A one-dimensional mixture of three Bose gases with contact repulsion

Spinless particles fill an infinite line, with ħ = 1, total density 1 and pair potentials λc δ(x − x′). We bound the ground-state energy per particle, E, at λ = 0.05, 0.2, 1 and 5.

Species | Density | Mass | c with A | c with B | c with C
A (boson) | 0.2 | 1 | 6 | 4 | 3
B (boson) | 0.4 | 1 | 4 | 4 | 5
C (boson) | 0.4 | 2 | 3 | 5 | 5

Bounds on E and e(γ) are rounded outwards (lower ones down, upper ones up). Gaps come from the printed numbers.

A Lieb–Liniger gas of density n, inverse mass μ and coupling g has the energy density μn³e(γ)/2, with γ = g/(μn). Here e rises from γ at weak coupling to π²/3, and is enclosed from its integral equation, at the unrounded γ. The lowest state of any symmetry is bosonic, so this is a lower bound for any set of species that share μ and g. Split H into such pieces, where the μ's of those that hold a species add to at most its 1/mass, and the g's of those that hold a pair to at most its λc. The pieces' energies add to a lower bound.

λ | Piece | n | μ | g | γ | e(γ) ≥ | Energy
0.05 | ABC | 1 | 0.37 | 0.15 | 0.405 | 0.3064 | 0.05668
0.05 | BC | 0.8 | 0.099 | 0.05 | 0.631 | 0.4439 | 0.01125
0.05 | A | 0.2 | 0.63 | 0.15 | 1.19 | 0.7290 | 0.00184
0.05 | C | 0.4 | 0.031 | 0.05 | 4.03 | 1.591 | 0.00158
So E ≥ 0.0713. Unused coupling: AB 0.05, BC 0.05.
0.2 | ABC | 1 | 0.45 | 0.6 | 1.33 | 0.7923 | 0.1783
0.2 | AB | 0.6 | 0.36 | 0.12 | 0.556 | 0.3995 | 0.0155
0.2 | BC | 0.8 | 0.046 | 0.08 | 2.17 | 1.109 | 0.0131
0.2 | A | 0.2 | 0.19 | 0.48 | 12.6 | 2.467 | 0.0019
0.2 | C | 0.4 | 0.004 | 0.32 | 200 | 3.225 | 0.0004
So E ≥ 0.209. Unused coupling: AB 0.08, BC 0.32.
1 | ABC | 1 | 0.5 | 3 | 6.00 | 1.918 | 0.4795
1 | AB | 0.6 | 0.5 | 1 | 3.33 | 1.435 | 0.0775
So E ≥ 0.557. Unused coupling: AA 2, BC 2, CC 2.
5 | ABC | 1 | 0.5 | 14.9 | 29.8 | 2.890 | 0.7225
5 | AB | 0.6 | 0.5 | 5.09 | 17.0 | 2.640 | 0.1426
So E ≥ 0.865. Unused coupling: AA 10.01, AB 0.01, AC 0.1, BB 0.01, BC 10.1, CC 10.1.

From above, a group of species shares one Lieb–Liniger wavefunction, with μ averaged over its particles and g over its pairs. Groups that overlap are independent, and add the mean field λc n n′ for each two of their species. Separate domains divide the line; n is then the density inside one, and its energy is weighted by its share.

λ | Group | Domain (share) | n | μ | g | γ | e(γ) ≤ | Energy
0.05 | A | 1 (0.6) | 1/3 | 1 | 0.3 | 0.900 | 0.5893 | 0.00655
0.05 | C | 1 (0.6) | 2/3 | 0.5 | 0.25 | 0.750 | 0.5103 | 0.02268
0.05 | B | 2 (0.4) | 1 | 1 | 0.2 | 0.200 | 0.1647 | 0.03294
Mean field adds 0.02000, so E ≤ 0.0822.
0.2 | AC | 1 (0.6) | 1 | 2/3 | 38/45 | 1.27 | 0.7633 | 0.1527
0.2 | B | 2 (0.4) | 1 | 1 | 0.8 | 0.800 | 0.5372 | 0.1074
So E ≤ 0.261.
1 | AC | 1 (0.59) | 60/59 | 2/3 | 38/9 | 6.23 | 1.949 | 0.4031
1 | B | 2 (0.41) | 40/41 | 1 | 4 | 4.10 | 1.605 | 0.3055
So E ≤ 0.709.
5 | AB | 1 (0.64) | 15/16 | 1 | 190/9 | 22.5 | 2.780 | 0.7330
5 | C | 2 (0.36) | 10/9 | 0.5 | 25 | 45.0 | 3.017 | 0.3725
So E ≤ 1.106.

Method | λ = 0.05 | λ = 0.2 | λ = 1 | λ = 5
E ≥, pieces of one species (0.03 s per λ) | 0.0272 | 0.069 | 0.130 | 0.161
E ≥, pieces of up to two species (0.08 s) | 0.0556 | 0.157 | 0.359 | 0.531
E ≥, pieces of up to three species (0.09 s) | 0.0713 | 0.209 | 0.557 | 0.865
E ≤, all independent | 0.0953 | 0.342 | 1.491 | 6.962
E ≤, one group | 0.0875 | 0.275 | 0.740 | 1.145
E ≤, all apart | 0.0927 | 0.285 | 0.734 | 1.113
E ≤, best grouping | 0.0822 | 0.261 | 0.709 | 1.106
best gap/upper bound | 13% | 20% | 21% | 22%